A particle in a wavy disc with the harmonics 1 and 4

A hard wall follows (ρ cos t, ρ sin t), with ρ = 1 + 0.4 cos t + 0.1 cos 4t. Bound the lowest eigenvalue λ of the continuum −∇² inside.

Bounds, including those on the sums u and v, are rounded outwards (lower ones down, upper ones up). Percentages come from the printed bounds.

The area is 1.085π, so Faber–Krahn gives λ ≥ 5.330. In polar coordinates, these two sums solve −∇²ψ = k²ψ exactly, for k = 2.27 and 2.41:

u = J₀(2.27r) + J₁(2.27r) cos θ + 0.13 J₂(2.27r) cos 2θ − 0.54 J₃(2.27r) cos 3θ + 4.5 J₄(2.27r) cos 4θ − 14 J₅(2.27r) cos 5θ + 48 J₆(2.27r) cos 6θ − 140 J₇(2.27r) cos 7θ + 200 J₈(2.27r) cos 8θ
v = J₀(2.41r) + 1.2 J₁(2.41r) cos θ + 0.22 J₂(2.41r) cos 2θ − 0.61 J₃(2.41r) cos 3θ + 4.2 J₄(2.41r) cos 4θ − 12 J₅(2.41r) cos 5θ + 40 J₆(2.41r) cos 6θ − 110 J₇(2.41r) cos 7θ + 140 J₈(2.41r) cos 8θ

Along the part of the wall that symmetry doesn't repeat, with each term rounded to three decimals and left out if that gives zero:

t | r | u on the wall | v on the wall
0° | 1.500 | −0.365 + 0.177 + 0.061 − 0.202 + 0.855 − 1.011 + 1.061 − 0.795 + 0.252 = 0.033 | −0.393 + 0.107 + 0.097 − 0.244 + 0.933 − 1.093 + 1.197 − 0.906 + 0.273 = −0.029
15° | 1.436 | −0.335 + 0.229 + 0.054 − 0.135 + 0.379 − 0.220 + 0.157 − 0.092 = 0.037 | −0.375 + 0.178 + 0.088 − 0.165 + 0.417 − 0.239 + 0.179 − 0.100 = −0.017
30° | 1.296 | −0.240 + 0.312 + 0.032 − 0.280 + 0.481 − 0.494 + 0.273 − 0.043 = 0.041 | −0.299 + 0.303 + 0.053 − 0.313 + 0.530 − 0.565 + 0.315 − 0.047 = −0.023
45° | 1.183 | −0.136 + 0.315 + 0.096 − 0.420 + 0.265 − 0.123 + 0.043 = 0.040 | −0.205 + 0.333 + 0.122 − 0.474 + 0.294 − 0.143 + 0.047 = −0.026
60° | 1.150 | −0.102 + 0.234 − 0.030 + 0.128 − 0.192 − 0.165 + 0.257 − 0.072 − 0.017 = 0.041 | −0.173 + 0.251 − 0.052 + 0.163 − 0.217 − 0.184 + 0.298 − 0.084 − 0.019 = −0.017
75° | 1.154 | −0.105 + 0.121 − 0.052 + 0.091 + 0.193 − 0.324 + 0.142 − 0.018 = 0.048 | −0.177 + 0.129 − 0.091 + 0.116 + 0.219 − 0.360 + 0.165 − 0.019 = −0.018
90° | 1.100 | −0.047 − 0.058 + 0.331 − 0.201 + 0.025 = 0.050 | −0.120 − 0.102 + 0.376 − 0.233 + 0.027 = −0.052
105° | 0.946 | 0.139 − 0.146 − 0.043 − 0.059 + 0.099 + 0.133 − 0.038 − 0.004 = 0.081 | 0.066 − 0.169 − 0.078 − 0.076 + 0.113 + 0.150 − 0.045 − 0.004 = −0.043
120° | 0.750 | 0.397 − 0.289 − 0.018 − 0.046 − 0.043 + 0.023 + 0.023 + 0.004 − 0.001 = 0.050 | 0.336 − 0.349 − 0.034 − 0.061 − 0.049 + 0.026 + 0.027 + 0.005 − 0.001 = −0.100
135° | 0.617 | 0.566 − 0.383 − 0.019 − 0.041 − 0.013 + 0.002 = 0.112 | 0.519 − 0.472 − 0.026 − 0.048 − 0.015 + 0.002 = −0.040
150° | 0.604 | 0.583 − 0.465 + 0.013 − 0.019 − 0.014 − 0.006 − 0.002 = 0.090 | 0.537 − 0.573 + 0.024 − 0.022 − 0.016 − 0.008 − 0.002 = −0.060
165° | 0.664 | 0.508 − 0.540 + 0.026 + 0.024 + 0.027 + 0.007 − 0.001 = 0.051 | 0.456 − 0.660 + 0.049 + 0.031 + 0.031 + 0.008 − 0.001 = −0.086
180° | 0.700 | 0.462 − 0.569 + 0.033 + 0.038 + 0.066 + 0.033 + 0.015 + 0.005 + 0.001 = 0.084 | 0.405 − 0.692 + 0.061 + 0.051 + 0.077 + 0.038 + 0.018 + 0.006 + 0.001 = −0.035

A fine grid with a bound on the second derivative proves u ≥ 0.031 and v ≤ −0.010 on the whole wall. As v(0) = 1, a nodal domain of v lies inside, so λ ≤ 2.41² = 5.8081. If u were negative somewhere inside, that nodal domain would have the level 2.27², and so by Faber–Krahn an area of at least 1.122π. The area 1.085π is too small. So u is positive, and by Barta λ ≥ 2.27² = 5.1529, which falls short of the first bound. Linear programs for the coefficients, which must leave a margin for the gaps in the grid, give:

highest order | lower | upper | gap/upper | time
0 | 2.57 | none found | – | 0.1 s
1 | 4.28 | 6.60 | 35% | 0.3 s
2 | 4.47 | 6.57 | 32% | 0.4 s
4 | 5.08 | 5.85 | 13% | 0.4 s
7 | 5.36 | 5.73 | 6.5% | 0.7 s
11 | 5.46 | 5.61 | 2.7% | 0.9 s
17 | 5.47 | 5.61 | 2.5% | 1.5 s

The best lower bound, 5.47, beats Faber–Krahn by 2.6%.